Intermediate Hamiltonians for a cored Dehnen halo

In the continuum in three dimensions, H = −½∇² + V(r) (ħ = 1, unit mass), with V(r) = −0.5(1 + 2r)/(1 + r)². Bound the lowest level E with ℓ = 0 and with ℓ = 1, by splitting off a solvable Coulomb Hamiltonian H₀ and projecting the rest on N functions. Errors, in brackets, are relative to the binding energy.

Bounds are rounded outwards (lower ones down, upper ones up), and the Sturmians' κ and Z in the safe direction. Errors come from the printed numbers.

Write H = H₀ + W with W > 0. By Cauchy–Schwarz, W ≥ Σ|i⟩(B⁻¹)ᵢⱼ⟨j| for any N functions, where Bᵢⱼ = ⟨i|1/W|j⟩. Bazley takes H₀'s lowest eigenstates, so the levels are bounded below by those of an N×N matrix, but capped at the first level of H₀ that is left out. Ritz's upper bound uses ⟨i|W|j⟩ in place of B⁻¹. Integrals and eigenvalues are enclosed in interval arithmetic, and errors are measured from the middle of a validated node count's interval. The tables give that matrix's lowest eigenvalue, the cap, and the resulting bounds.

For ℓ = 0, −0.141641504 < E < −0.141641503, and the next level is between −0.05956 and −0.05955. The base potential −1/r leaves W = 0.5(2 + 3r)/(r(1 + r)²). H₀'s levels begin −0.5, −1/8 and −1/18, and its first two reduced radial functions are r e^(−r) and (1 − r/2)r e^(−r/2). In the first, ⟨1/W⟩ ≈ 3.38102, whose inverse 0.295769 replaces ⟨W⟩ ≈ 0.664057. For N = 2, with normalized functions, B ≈ [[3.38102, −2.48711], [−2.48711, 33.3982]] and B⁻¹ ≈ [[0.312910, 0.0233019], [0.0233019, 0.0316770]].
N | matrix's lowest | cap | lower | Ritz | lower, next level
1 | −0.2042 | −1/8 | −0.205 (45%) | 0.165 (216%) | −0.1250 (110%)
2 | −0.1926 | −1/18 | −0.193 (36%) | −0.128 (9.6%) | −0.0879 (48%)
3 | −0.190001 | −1/32 | −0.191 (35%) | −0.129 (8.9%) | −0.0834 (40%)
4 | −0.1890 | −0.02 | −0.189 (33%) | −0.129 (8.9%) | −0.0819 (38%)
6 | −0.1882 | −1/98 | −0.189 (33%) | −0.129 (8.9%) | −0.0809 (36%)

The deeper base −3.7/r, tuned for N = 6, has the levels −6.845, −1.71125 and −1369/1800. In its lowest state, ⟨1/W⟩ ≈ 0.1168205, whose inverse 8.56014 replaces ⟨W⟩ ≈ 13.2326. For N = 2, with normalized functions, B ≈ [[0.1168205, −0.04691765], [−0.04691765, 0.5109953]] and B⁻¹ ≈ [[8.88789, 0.816052], [0.816052, 2.03189]].
N | matrix's lowest | cap | lower | Ritz | lower, next level
1 | 1.715 | −1.71125 | −1.72 (1110%) | 6.39 (4610%) | −1.72 (2790%)
2 | −0.0046 | −1369/1800 | −0.761 (437%) | 0.103 (173%) | −0.761 (1180%)
3 | −0.13574 | −0.4278125 | −0.428 (202%) | −0.124 (12%) | −0.428 (619%)
4 | −0.14387 | −0.2738 | −0.274 (93%) | −0.1399 (1.2%) | −0.274 (360%)
6 | −0.14396 | −1369/9800 | −0.1440 (1.7%) | −0.1402 (1.0%) | −0.1397 (135%)
The cap sets the lower bound on E at N = 1, 2, 3 and 4.

Bound Coulomb states are not complete, but the Sturmians Sₙ, which are r e^(−κr) times Laguerre polynomials orthonormal in the weight 1/r, are. With a base −Z/r, they make H₀ + ½κ² diagonal, with entries κ(n + 1) − Z for n = 0, 1, …. Projecting W on Sₙ/r then proves E ≥ −½κ² if that diagonal plus B⁻¹ is positive, and no omitted entry is negative. Any Z ≥ 1 keeps W positive, and Z is taken about as large as the omitted entries allow. The Ritz column uses its own κ, at which −½κ² is its result. For N = 1, κ = 0.53267 and Z = 1.06 give the entries −0.52733 and 0.00534, and B⁻¹ ≈ 0.527344 lifts the first to 0.000014. For N = 2, κ = 0.5322446 and Z = 1.59 give the entries −1.0577554, −0.5255108 and 0.0067338. Then B ≈ [[0.9213601964, −0.1424134579], [−0.1424134579, 1.059178101]], and the sum [[0.0506318238, 0.149029948], [0.149029948, 0.438655537]] has determinant 4.5×10⁻⁹.
N | κ | Z | lower | Sturmian Ritz | time
1 | 0.53267 | 1.06 | −0.14187 (0.16%) | −0.121 (15%) | 80 ms
2 | 0.5322446 | 1.59 | −0.14164216 (0.00046%) | −0.141619 (0.016%) | 0.3 s
From below, one Sturmian beats the best result with six bound states.

For ℓ = 1, −0.072199188 < E < −0.072199187, and the next level is between −0.03783 and −0.03782. With the base −1/r, H₀'s levels begin −1/8, −1/18 and −1/32, and its first two reduced radial functions are r²e^(−r/2) and (1 − r/6)r²e^(−r/3). In the first, ⟨1/W⟩ ≈ 24.5083, whose inverse 0.0408025 replaces ⟨W⟩ ≈ 0.0796993. For N = 2, with normalized functions, B ≈ [[24.50830, −18.56201], [−18.56201, 131.1803]] and B⁻¹ ≈ [[0.0457001, 0.00646657], [0.00646657, 0.00853812]].
N | matrix's lowest | cap | lower | Ritz | lower, next level
1 | −0.08420 | −1/18 | −0.0842 (17%) | −0.0453 (37%) | −0.0556 (47%)
2 | −0.08055 | −1/32 | −0.0806 (12%) | −0.0685 (5.1%) | −0.0458 (21%)
3 | −0.07954 | −0.02 | −0.0796 (10%) | −0.0694 (3.9%) | −0.0441 (17%)
4 | −0.07909 | −1/72 | −0.0791 (9.6%) | −0.0697 (3.5%) | −0.0435 (15%)
6 | −0.07871 | −1/128 | −0.0788 (9.1%) | −0.0699 (3.2%) | −0.0430 (14%)

The deeper base −3/r, tuned for N = 6, has the levels −9/8, −0.5 and −9/32. In its lowest state, ⟨1/W⟩ ≈ 0.676523, whose inverse 1.47815 replaces ⟨W⟩ ≈ 1.93381. For N = 2, with normalized functions, B ≈ [[0.676523, −0.268412], [−0.268412, 1.84567]] and B⁻¹ ≈ [[1.56866, 0.228126], [0.228126, 0.574985]].
N | matrix's lowest | cap | lower | Ritz | lower, next level
1 | 0.3531 | −0.5 | −0.500 (593%) | 0.809 (1220%) | −0.500 (1220%)
2 | −0.03397 | −9/32 | −0.282 (291%) | −0.0123 (83%) | −0.282 (646%)
3 | −0.06995 | −0.18 | −0.180 (149%) | −0.0683 (5.4%) | −0.180 (376%)
4 | −0.07219562 | −1/8 | −0.1250 (73%) | −0.072129 (0.097%) | −0.1250 (230%)
6 | −0.0722171 | −9/128 | −0.072218 (0.026%) | −0.072180 (0.027%) | −0.0704 (86%)
The cap sets the lower bound on E at N = 1, 2, 3 and 4.

With Sturmians, the entries are κ(n + 2) − Z. For N = 1, κ = 0.38017 and Z = 1.14 give the entries −0.37966 and 0.00051, and B⁻¹ ≈ 0.3796646 lifts the first to 4.6×10⁻⁶. For N = 2, κ = 0.3800065 and Z = 1.52 give the entries −0.759987, −0.3799805 and 0.000026. Then B ≈ [[1.29744429, −0.152166558], [−0.152166558, 1.37106579]], and the sum [[0.02092366, 0.08666870], [0.08666870, 0.3589980]] has determinant 8.9×10⁻⁸.
N | κ | Z | lower | Sturmian Ritz | time
1 | 0.38017 | 1.14 | −0.072265 (0.091%) | −0.0685 (5.1%) | 0.1 s
2 | 0.3800065 | 1.52 | −0.0722025 (0.0046%) | −0.072139 (0.083%) | 0.3 s
3 | 0.3799991 | 1.89 | −0.07219966 (0.00065%) | −0.0721931 (0.0084%) | 0.4 s
From below, two Sturmians beat the best result with six bound states.